6 repelling beads joined by 7 springs

Classical beads a to f move in three dimensions. Each of the springs ab, af, bc, bd, bf, cd, de has the energy r²/2, and each of the 15 pairs of beads adds 1/r, r being their distance. Springs can cross. Enclose the lowest energy E₀.

Bounds are rounded outwards (lower ones down, upper ones up), the best c down, and energies in other dimensions up. Gaps come from the printed bounds.

For any w > 0, 1/r ≥ m(w) − wr²/2 with m = (3/2)w^(1/3), and equality at w = 1/r³. Giving each pair a weight w leaves Σ m(w) plus a quadratic form in the positions, with the matrix Ω = L − L(w), where L is the springs' graph Laplacian and L(w) that of the weights. So Ω ⪰ 0 proves E₀ ≥ Σ m(w).

Equal weights. The degrees are 2, 4, 2, 3, 1, 2, and det(λ − L) = λ(λ − 3)(λ⁴ − 11λ³ + 39λ² − 49λ + 18). Its lowest nonzero root, 0.6314, must cover the eigenvalue 6w of L(w), so w = 0.1052 (rounded down) and E₀ ≥ 10.62.

Paths. There are 7, 6, 2 pairs at graph distances D = 1, 2, 3. Try w = c/D³. By Cauchy–Schwarz a pair's r² is at most D times the sum of r² along a shortest path, so it loads each spring there by c/D², shared equally among such paths. The loads, divided by c, are
bd: 1 + 3/4 + 2/9 = 1.9722
de: 1 + 2/4 + 2/9 = 1.7222
ab bf: 1 + 2/4 + 1/9 = 1.6111
bc: 1 + 2/4 = 1.5
cd: 1 + 1/4 = 1.25
af: 1
Loads up to 1 keep Ω ⪰ 0, so c ≈ 0.5070. The unrounded c gives m ≈ 1.1961, 0.5981, 0.3987 and E₀ ≥ 12.75. Testing Ω directly allows c = 0.5884, for 13.40.

Free weights. E is convex in the Gram matrix of the beads, so its minimum in 5 dimensions is easy to find, and its unrounded distances give the best w, here rounded down.
pairs | D | r | w | m
ab bf | 1 | 1.186 | 0.598 | 1.26374
af | 1 | 0.967 | 1.1 | 1.54842
bc | 1 | 1.127 | 0.698 | 1.33059
bd | 1 | 1.327 | 0.427 | 1.12954
cd | 1 | 1.041 | 0.885 | 1.44014
de | 1 | 1.207 | 0.569 | 1.24297
ac cf | 2 | 2.186 | 0.0957 | 0.68611
ad df | 2 | 2.428 | 0.0698 | 0.61760
be | 2 | 2.508 | 0.0633 | 0.59780
ce | 2 | 2.121 | 0.104 | 0.70540
ae ef | 3 | 3.544 | 0.0224 | 0.42284
Ω has the diagonal 0.114, 1.616, 0.122, 0.979, 0.219, 0.114, and exact elimination finds only the positive pivots 0.114, 0.199, 0.04, 0.02, 0.0006. So E₀ ≥ 13.9754. Weights of 14 digits (<0.01 s) give 13.984243, and with the best of 150 descents in 3D,
13.984243 ≤ E₀ ≤ 13.984244.

Relative to the upper bound, the gap is 24% with equal weights, 8.8% with paths, 4.2% with the best c and under 0.0001% with free weights. The relaxed optimum spans 3 dimensions (numerically), with Σx² = 9.58, 1.05, 0.467 along its principal axes. The best energies found in 1D (14.7250) and in 2D (13.9919) obey the same bound.